How much charge puts KF²⁷⁺'s 2pπ level at −78.125?

An electron in ℝ³ has H = −½Δ − λ(19/r_A + 9/r_B) in atomic units, with A and B fixed 0.08 apart. 2pπ is the lowest level with axial angular momentum 1. We enclose the coupling λ at which its energy is −78.125.

Bounds are rounded outwards (lower ones down, upper ones up), and the denominator ⟨P·WP⟩ is rounded down. Gaps come from the printed bounds.

Put ξ = (r_A+r_B)/0.08, η = (r_B−r_A)/0.08 and ψ = (x+iy)e^(−0.5ξ)P(ξ,η), with AB along z. Times 2r_Ar_B, the equation becomes LP = λWP, with W = 2.24ξ + 0.8η ≥ 1.44 and
LP = −(ξ²−1)(P_ξξ − P_ξ) − 4ξ(P_ξ − 0.5P) − (1−η²)(P_ηη − 0.25P) + 4ηP_η.
L is symmetric for the weight [(ξ²−1)(1−η²)]e^(−ξ), under which ξ and η are independent, with ⟨ξ⟩ = 7/2, ⟨ξ²⟩ = 15, ⟨ξ³⟩ = 155/2, ⟨ξ⁴⟩ = 473, ⟨η²⟩ = 1/5, ⟨η⁴⟩ = 3/35, ⟨η⁶⟩ = 1/21 and ⟨η⁸⟩ = 1/33.

λ is the lowest eigenvalue of this problem, and Temple's bound needs a floor ρ under the second. The values of 1/λ are the eigenvalues of the attraction relative to −½Δ + 78.125. For one charge Z they are (2/25)Z times 1/2 (once), 1/3, 1/4, …, from hydrogen's levels at m = 1. By Weyl's inequality, the sum's second is at most A's second plus B's first. So 1/λ₂ ≤ (38/25)(1/3) + (18/25)(1/2), and ρ = 15/13 will do. Adding the two top ones already gives λ ≥ 25/28.

L acts as
L(1) = 0.25 + 2ξ − 0.25η²,
L(η) = 4.25η + 2ξη − 0.25η³,
L(η²) = −2 + 10.25η² + 2ξη² − 0.25η⁴,
L(ξ) = −1 − 3.75ξ + 3ξ² − 0.25ξη²,
so P = 100 + ξ + 18η + 4η² has LP = 16 + 196.25ξ + 76.5η + 3ξ² + 36ξη + 16η² + 7.75ξη² − 4.5η³ − η⁴ and WP = 224ξ + 80η + 2.24ξ² + 41.12ξη + 14.4η² + 8.96ξη² + 3.2η³.
Then ⟨P·LP⟩/⟨P·WP⟩ ≈ 80242.78/87726.57, the mean, is between 0.91469 and 0.9147, so λ ≤ 0.9147. The residual f = LP − 0.91WP is
16 − 7.59ξ + 3.7η + 0.9616ξ² − 1.4192ξη + 2.896η² − 0.4036ξη² − 7.412η³ − η⁴.
Averaged over η, f² is about 272.92 − 253.41ξ + 90.970ξ² − 14.752ξ³ + 0.92467ξ⁴, and its exact coefficients give ⟨f²⟩ ≤ 44.6. The variance is at most ⟨f²/W⟩/⟨P·WP⟩, and W ≥ 1.44 puts that under 44.6/(1.44×87726.57) ≤ 0.000354. Temple's bound, mean − variance/(ρ − mean), is λ ≥ 0.91469 − 0.000354/(15/13 − 0.9147) ≥ 0.9132.

Goerisch's device recovers what W ≥ 1.44 wastes: for any polynomial w, ⟨f²/W⟩ ≤ 2⟨fw⟩ − ⟨Ww²⟩ + ⟨(f−Ww)²⟩/1.44. From 31.0 at w = 0, the best w of degrees (0,1) in ξ and η gives 16.6 (λ ≥ 0.91389), (1,2) gives 12.5 (λ ≥ 0.91409), (1,4) gives 12.2 (λ ≥ 0.91410), (2,6) gives 7.55 (λ ≥ 0.91433) and (4,8) gives 5.55 (λ ≥ 0.91442).

At w = 0, dropping any term but the 100 from 100 + ξ + 18η + 4η² leaves [0.876, 0.919] without 18η, [0.9110, 0.9148] without 4η² and [0.9127, 0.9149] without ξ.

Lehmann's method maximizes Temple's bound over all P of given degrees in ξ and η, still with ρ = 15/13. The small w has the same degrees as P, and the large w, which the gap refers to, one more in ξ and two more in η. Each row raises whichever degree turns out to help more.
degrees | λ ≥ (small w) | λ ≥ (large w) | λ ≤ | gap/λ | time
(0,0) | 0.874 | 0.906 | 0.919 | 1.4% | 2 ms
(0,1) | 0.9106 | 0.9134 | 0.9150 | 0.17% | 3 ms
(1,1) | 0.91228 | 0.91398 | 0.91476 | 0.085% | 6 ms
(1,2) | 0.91422 | 0.91445 | 0.91468 | 0.025% | 10 ms
(2,2) | 0.914509 | 0.914582 | 0.914655 | 0.0080% | 20 ms
(3,2) | 0.914588 | 0.914622 | 0.914652 | 0.0033% | 40 ms
(4,2) | 0.914614 | 0.914636 | 0.914651 | 0.0016% | 60 ms
(5,2) | 0.9146236 | 0.9146419 | 0.9146508 | 0.00097% | 80 ms
(5,3) | 0.9146436 | 0.9146462 | 0.9146503 | 0.00045% | 0.1 s

By scaling, charges 19 and 9 at the distance 0.08λ have the energy (−78.125)/λ². By the virial theorem, distance times energy falls as they part, so KF²⁷⁺ at 0.08 has 2pπ below (−78.125)/0.914651 ≤ −85.41.